Quantum free energy of a sextic oscillator at T = 2

With ħ and Boltzmann's constant 1, H = p²/2 + V on the whole line, and V = 2x⁶ + (1/2)x². Bound F = −T ln Z, where Z = tr e^(−H/T).

Bounds are rounded outwards (lower ones down, upper ones up), and the gaps between them come from the printed numbers, unless stated otherwise.

Take a Gaussian state centred at 0 with variances 2/9 in x and 5/2 in p. By Wick, ⟨x⁶⟩ = 40/243 and ⟨x²⟩ = 2/9, so ⟨H⟩ = 5/4 + 80/243 + 1/9 = 1643/972. The variances' product is (n + ½)² = 5/9, and that Bose occupation n gives the entropy S = (n + 1)ln(n + 1) − n ln n ≈ 0.6180. Any state has ⟨H⟩ − TS ≥ F (Gibbs–Bogoliubov), so F ≤ 0.4544.

Oscillator states |n⟩ of frequency 3 have ⟨H⟩ = (5/27)n³ + (5/18)n² + (55/27)n + 35/36, whose lowest values are 0.972, 3.472, 7.639, 14.583, 25.417. By Peierls's inequality their Boltzmann factors sum to at most Z, so all those with n ≤ 39 together give F ≤ 0.4120.

From below, V = 2x² − 1/2 + P with P = (2x² + 2)(x² − 1/2)² ≥ 0. Dropping P lowers every level, and leaves a harmonic well with floor −1/2 and ω² = 4. The floor plus T ln(2 sinh(ω/2T)), about −0.5000 + 0.0826, gives F ≥ −0.4174.

Golden–Thompson, tr e^(A+B) ≤ tr e^A e^B, puts F above its classical value: Z ≤ √(T/2π) ∫e^(−V/T). The first factor is 0.56419, and interval arithmetic puts the integral at most 1.71874, so F ≥ 0.0615. Keeping ω²x²/2 with the kinetic energy, for ω = 5/2, Mehler's kernel gives Z ≤ √(ω/(2π sinh(ω/T))) ∫exp((κx² − V)/T) with κ = ω²/2 − Tω tanh(ω/2T) ≈ 0.3520. The first factor is 0.49838, and with κ unrounded the integral is at most 1.81273, so F ≥ 0.2031.

Jensen's inequality for paths about their centroid (Feynman–Hibbs) smears V with variance 1/(12T) = 1/24 into 2x⁶ + (5/4)x⁴ + (21/32)x² + 53/2304. The same formula then bounds Z from below, with an integral of at least 1.51497, so F ≤ 0.3140. Binding paths to their centroid with frequency ω = 7/2 (Feynman–Kleinert) cuts the variance to v = (T/ω²)(u coth u − 1) ≈ 0.039684, where u = ω/2T, and adds T ln(sinh u/u) − ω²v/2 ≈ 0.00593. The potential is then about 2x⁶ + 1.191x⁴ + 0.6417x² + 0.02765. Unrounded, it gives an integral of at least 1.51989, so F ≤ 0.3075.

Another split, picked for its gap in a larger basis, is V = 14x² − 27/2 + P with P = (2x² + 6)(x² − 3/2)². Now keep P, and let Π project on the harmonic well's lowest states. The levels of ΠHΠ bound F from above. Replacing P by the smaller PΠ(ΠPΠ)⁻¹ΠP (Bazley–Fox) bounds it from below, and changes only finitely many harmonic levels, so the rest sum exactly. Gaps are relative to the estimated mean energy above V's minimum, Δ ≈ 1.73.
states | F ≥ | F ≤ | gap/Δ | time
2 | −1.773 | 0.973 | 159% | <0.01 s
4 | 0.247 | 0.378 | 7.6% | <0.01 s
6 | 0.2936 | 0.3029 | 0.54% | <0.01 s
8 | 0.2955 | 0.2993 | 0.22% | <0.01 s
12 | 0.29630 | 0.29644 | 0.0081% | <0.01 s
16 | 0.2963263 | 0.2963316 | 0.00031% | <0.01 s
24 | 0.2963272 | 0.2963273 | 5.8×10⁻⁶% | <0.01 s
With 8 states the first levels lie in [0.915, 0.917], [3.317, 3.320], [6.72, 6.78], [10.92, 11.00], [15.64, 16.09]. With the first split, 12 states would leave an unrounded gap of 0.59% of Δ. That split's harmonic bound beats the first row's lower bound.

These are the bounds on F over a range of temperatures, with each simple method's parameters chosen anew.
T | harmonic: F ≥ | classical: F ≥ | Mehler: F ≥ | 24 states | Gaussian: F ≤ | Peierls: F ≤ | Hibbs: F ≤ | Kleinert: F ≤
8 | −9.995 | −7.511 | −7.426 | [−7.356, −7.355] | −6.517 | −6.938 | −7.353 | −7.353
4 | −2.973 | −1.836 | −1.729 | [−1.644, −1.643] | −1.267 | −1.422 | −1.637 | −1.639
2 | −0.418 | 0.061 | 0.203 | [0.296, 0.297] | 0.455 | 0.412 | 0.314 | 0.308
1 | 0.398 | 0.535 | 0.728 | [0.825, 0.826] | 0.896 | 0.890 | 0.874 | 0.849
1/2 | 0.591 | 0.530 | 0.799 | [0.911, 0.912] | 0.957 | 0.956 | 1.081 | 0.947